Local energies for hard-core bosons on a graph of seven sites and twelve bonds

The bonds ⟨ij⟩ are 1–2, 1–3, 1–4, 2–5, 2–6, 3–5, 3–6, 4–5, 4–6, 5–6, 5–7, 6–7. N bosons, at most one to a site, have H = Σ [V nᵢnⱼ − t(bᵢ†bⱼ + bⱼ†bᵢ)]. Enclose the lowest eigenvalue E₀ for
  (a) N = 4; t = 1 on 5–7, 6–7, 2 on 1–2, 1–3, 1–4, 5–6 and 3 elsewhere; V = 3 on 5–6, 5–7, 6–7 and 1 elsewhere
  (b) N = 4; t = 2 on 5–6, 5–7, 6–7 and 1 elsewhere; V = 4 on 1–2, 1–3, 1–4, 5–6, 5–7, 6–7 and −1 elsewhere

Bounds are rounded outwards (lower ones down, upper ones up). Percentages come from the rounded numbers as printed.

(a) No off-diagonal element is positive, so by Perron–Frobenius some ground state is nonnegative and has every symmetry. Up to the site permutations (2 3 4), (2 3) and (5 6), the amplitudes (with their weights) are ψ₁ on 1111000 (1), ψ₂ on 1110100 (6), ψ₃ on 1110001 (3), ψ₄ on 1100110 (3), ψ₅ on 1100101 (6), ψ₆ on 1000111 (1), ψ₇ on 0111100 (2), ψ₈ on 0111001 (1), ψ₉ on 0110110 (3), ψ₁₀ on 0110101 (6), ψ₁₁ on 0100111 (3). The weight w counts the configurations that share an amplitude. H is symmetric for the squared norm Σ wψ², and ⟨H⟩ = Σ wψ(Hψ)/Σ wψ². On the amplitudes, H acts as
  (Hψ)₁ = 3ψ₁ − 18ψ₂
  (Hψ)₂ = −3ψ₁ + 2ψ₂ − ψ₃ − 6ψ₄ − 2ψ₇
  (Hψ)₃ = −2ψ₂ + 2ψ₃ − 12ψ₅ − 2ψ₈
  (Hψ)₄ = −12ψ₂ + 6ψ₄ − 2ψ₅ − 4ψ₉
  (Hψ)₅ = −6ψ₃ − ψ₄ + 3ψ₅ − 3ψ₆ − 4ψ₁₀
  (Hψ)₆ = −18ψ₅ + 9ψ₆ − 6ψ₁₁
  (Hψ)₇ = −6ψ₂ + ψ₇ − ψ₈ − 9ψ₉
  (Hψ)₈ = −6ψ₃ − 2ψ₇ − 18ψ₁₀
  (Hψ)₉ = −4ψ₄ − 6ψ₇ + 7ψ₉ − 2ψ₁₀
  (Hψ)₁₀ = −4ψ₅ − 3ψ₈ − ψ₉ + 3ψ₁₀ − 6ψ₁₁
  (Hψ)₁₁ = −2ψ₆ − 12ψ₁₀ + 11ψ₁₁
The row sums are −15, −10, −14, −12, −11, −15, −15, −26, −5, −11, −3, so E₀ ≥ −26 (Gershgorin).

For any positive ψ, the lowest level is a weighted average of the entry-by-entry ratios Hψ/ψ, as the overlap of ψ with that nonnegative ground state shows. So the least ratio is a lower bound (Barta), while ⟨H⟩ is an upper bound. ψ = (3, 2, 4, 2, 3, 3, 3, 6, 2, 3, 2) gives Hψ = (−27, −27, −44, −26, −38, −39, −33, −84, −18, −35, −20), with ratios of about −9, −13.5, −11, −13, −12.67, −13, −11, −14, −9, −11.67, −10. The least gives E₀ ≥ −14, and ⟨H⟩ = (−81 − 324 − 528 − 156 − 684 − 117 − 198 − 504 − 108 − 630 − 120)/(9 + 24 + 48 + 12 + 54 + 9 + 18 + 36 + 12 + 54 + 12) = −575/48 ≤ −11.9791.

ψ = (6, 5, 10, 5, 8, 9, 7, 18, 4, 8, 5) gives Hψ = (−72, −62, −122, −62, −100, −93, −77, −218, −50, −96, −59), with ratios of about −12, −12.4, −12.2, −12.4, −12.5, −10.33, −11, −12.11, −12.5, −12, −11.8. The least gives E₀ ≥ −25/2 = −12.5, and ⟨H⟩ = (−432 − 1860 − 3660 − 930 − 4800 − 837 − 1078 − 3924 − 600 − 4608 − 885)/(36 + 150 + 300 + 75 + 384 + 81 + 98 + 324 + 48 + 384 + 75) ≤ −12.0787.

Hence −12.5 ≤ E₀ ≤ −12.0787, a gap of 3.5% of the trial energy's depth below the best unsymmetrized configuration (at 0). Numerically (uncertified) E₀ ≈ −12.0921, so the lower bound has 97% of the slack.

(b) Now
  (Hψ)₁ = 12ψ₁ − 6ψ₂
  (Hψ)₂ = −ψ₁ + 4ψ₂ − 2ψ₃ − 2ψ₄ − ψ₇
  (Hψ)₃ = −4ψ₂ + 8ψ₃ − 4ψ₅ − ψ₈
  (Hψ)₄ = −4ψ₂ + 6ψ₄ − 4ψ₅ − 2ψ₉
  (Hψ)₅ = −2ψ₃ − 2ψ₄ + 5ψ₅ − ψ₆ − 2ψ₁₀
  (Hψ)₆ = −6ψ₅ + 12ψ₆ − 3ψ₁₁
  (Hψ)₇ = −3ψ₂ − 5ψ₇ − 2ψ₈ − 3ψ₉
  (Hψ)₈ = −3ψ₃ − 4ψ₇ − 6ψ₁₀
  (Hψ)₉ = −2ψ₄ − 2ψ₇ − 4ψ₁₀
  (Hψ)₁₀ = −2ψ₅ − ψ₈ − 2ψ₉ − 2ψ₁₁
  (Hψ)₁₁ = −ψ₆ − 4ψ₁₀ + 10ψ₁₁
The row sums are 6, −2, −1, −4, −2, 3, −13, −13, −8, −7, 5, so E₀ ≥ −13.

ψ = (1, 1, 1, 1, 1, 1, 6, 5, 3, 2, 1) gives Hψ = (6, −7, −5, −8, −4, 3, −52, −39, −22, −15, 1), with ratios of about 6, −7, −5, −8, −4, 3, −8.67, −7.8, −7.33, −7.5, 1. The least gives E₀ ≥ −26/3 ≥ −8.6667, and ⟨H⟩ = (6 − 42 − 15 − 24 − 24 + 3 − 624 − 195 − 198 − 180 + 3)/(1 + 6 + 3 + 3 + 6 + 1 + 72 + 25 + 27 + 24 + 3) = −430/57 ≤ −7.5438.

ψ = (1, 3, 2, 3, 2, 1, 17, 12, 7, 4, 1) gives Hψ = (−6, −16, −16, −16, −9, −3, −139, −98, −56, −32, −7), with ratios of about −6, −5.33, −8, −5.33, −4.5, −3, −8.18, −8.17, −8, −8, −7. The least gives E₀ ≥ −139/17 ≥ −8.1765, and ⟨H⟩ = (−6 − 288 − 96 − 144 − 108 − 3 − 4726 − 1176 − 1176 − 768 − 21)/(1 + 54 + 12 + 27 + 24 + 1 + 578 + 144 + 147 + 96 + 3) = −8512/1087 ≤ −7.8307.

Hence −8.1765 ≤ E₀ ≤ −7.8307, a gap of 7.2% of the trial energy's depth below the best unsymmetrized configuration (at −3). Numerically E₀ ≈ −7.9312, so the lower bound has 71% of the slack.